Lower bounds from spin-reflection positivity for an acyclic C₁₂H₁₄ non-Kekulé diradical in the Hubbard model

The molecule is C₁₂H₁₄, with the SMILES [CH2]C(=C)C(C=C)=C(C=C)C([CH2])=C. Its 12 carbons, numbered in that order, have one π orbital each, and the 11 bonds are 1–2–3, 4–5–6, 7–8–9, 10–11, 2–4, 4–7, 7–10 and 10–12. The Hamiltonian is H = −t Σ hᵢⱼ + U Σ nᵢ↑nᵢ↓, where hᵢⱼ = Σσ (c†ᵢσ cⱼσ + h.c.) hops along a bond. Here t = 1 and U = 1.5, so energies are in units of t.

E(M) is the lowest energy of this finite lattice model with 12 π electrons and Sᶻ = M, that is, with total spin at least M. We certify these energies and the spin gap.

Bounds are rounded outwards (lower ones down, upper ones up), unless marked ≈. Differences and percentages come from the printed numbers, and errors marked < are rounded up.

Atoms 1, 3, 4, 6, 8 and 10 form one sublattice, against six in the other, and we start from half the difference, M = 0. Exchange particles and holes for the down spins, with a sign on one sublattice. A state becomes a 924×924 matrix W, indexed by the occupations a of six up electrons and b of six down holes. H acts as L(W) = TW + WT + D∘W, where T is the spinless hopping, ∘ multiplies entries, and D(a, b) = 9 − 1.5a·b. The cross term is minus a Gram matrix.

Replacing a Hermitian W by |W| can't raise that term and changes no other, so some lowest state has W₀ ⪰ 0 (Lieb). If W ≻ 0 and L(W) ⪰ eW, then E(0) tr(W₀W) = tr(W₀L(W)) ≥ e tr(W₀W). This matrix form of Barta's bound needs only 924×924 factorizations for 853,776 amplitudes. The Hückel levels are ±2.268, ±1.714, ±1.216, ±1.141, ±0.371 and 0 (twice). W = 1 has L(W) = 2T, so the lowest six give e ≈ 2×(−6.710) = −13.420. The best determinant found gives −9.42018 and a converged Lanczos vector −9.86771. Errors below are measured from the latter, as shares of the correlation energy between the two, 0.44753.

The matrix exp(−βT) is a projected spin-density-wave state, and multiplying its entries by exp(−gD), a Gutzwiller factor, keeps it positive. With tr W² = 1 and δ = 10⁻⁷ added to the diagonal, the largest e and the Rayleigh quotient bracket E(0) (a dash is below −100):

β | g = 0 | g = 0.05 | g = 0.1 | g = 0.2 | g = 0.3
0.3 | [−11.4, −5.7] | [−11.5, −5.4] | [−11.6, −5.1] | [−11.8, −4.6] | [−12.0, −4.0]
0.5 | [−10.71, −7.7] | [−10.82, −7.5] | [−11.0, −7.2] | [−11.2, −6.7] | [−11.4, −6.0]
0.7 | [−13.4, −8.7] | [−10.44, −8.6] | [−10.52, −8.4] | [−10.73, −8.0] | [−11.0, −7.4]
1.5 | [–, −9.46] | [−39, −9.58] | [−18.0, −9.64] | [−10.14, −9.60] | [−10.32, −9.35]
3 | [–, −9.38] | [−55, −9.56] | [−29, −9.69] | [−18.3, −9.793] | [−16.5, −9.67]
10 | [–, −9.30] | [–, −9.50] | [−81, −9.64] | [−53, −9.771] | [−53, −9.68]

The best lower bound here, at β = 1.5 and g = 0.2, errs by 61%, and the best upper bound, at β = 3 and g = 0.2, by 17%. The latter state's own lower bound is worse than that of W = 1. Lanczos vectors grown from W = 1 needn't be positive, so δ is tuned for their lower bounds.

steps | least eigenvalue of W | δ | E(0) ≥ | error | E(0) ≤ | error
4 | −0.03 | 0.1 | −11.55 | 376% | −7.904 | 439%
8 | −0.009 | 0.03 | −10.24 | 83% | −9.644 | 50%
12 | −0.002 | 0.1 | −11.12 | 280% | −9.824 | 9.8%
16 | −0.001 | 0.01 | −10.58 | 159% | −9.8618 | 1.3%
24 | −10⁻⁴ | 3×10⁻⁴ | −10.20 | 74% | −9.86759 | 0.027%
32 | −10⁻⁶ | 10⁻⁴ | −9.879 | 2.5% | −9.86771 | <0.003%

After 75 Lanczos steps, W's eigenvalues begin 0.654, 0.654, 0.138, 0.138 and 0.133, and two of the 924 are below 10⁻⁷. With δ = 10⁻⁷ it proves −9.86773 ≤ E(0) ≤ −9.86771, in 7.4 s. Other sectors go the same way.

M | size of W | free electrons | E(M) ≥ | E(M) ≤ | E(M) − E(M − 1)
0 | 924 | −13.420 | −9.8678 | −9.8677 | –
1 | 792 | −13.420 | −9.8558 | −9.8557 | [0.0119, 0.0121]
2 | 495 | −12.678 | −9.3728 | −9.3727 | [0.4829, 0.4831]
3 | 220 | −10.396 | −7.6865 | −7.6864 | [1.6862, 1.6864]
4 | 66 | −7.964 | −5.9393 | −5.9392 | [1.7471, 1.7473]
5 | 12 | −4.536 | −3.3825 | −3.3824 | [2.5567, 2.5569]
6 | 1 | 0.000 | 0.0000 | 0.0000 | [3.3824, 3.3825]

So the ground state is a singlet, and the lowest state of higher spin is 0.0119 to 0.0121 above it, against 0.000 for free electrons.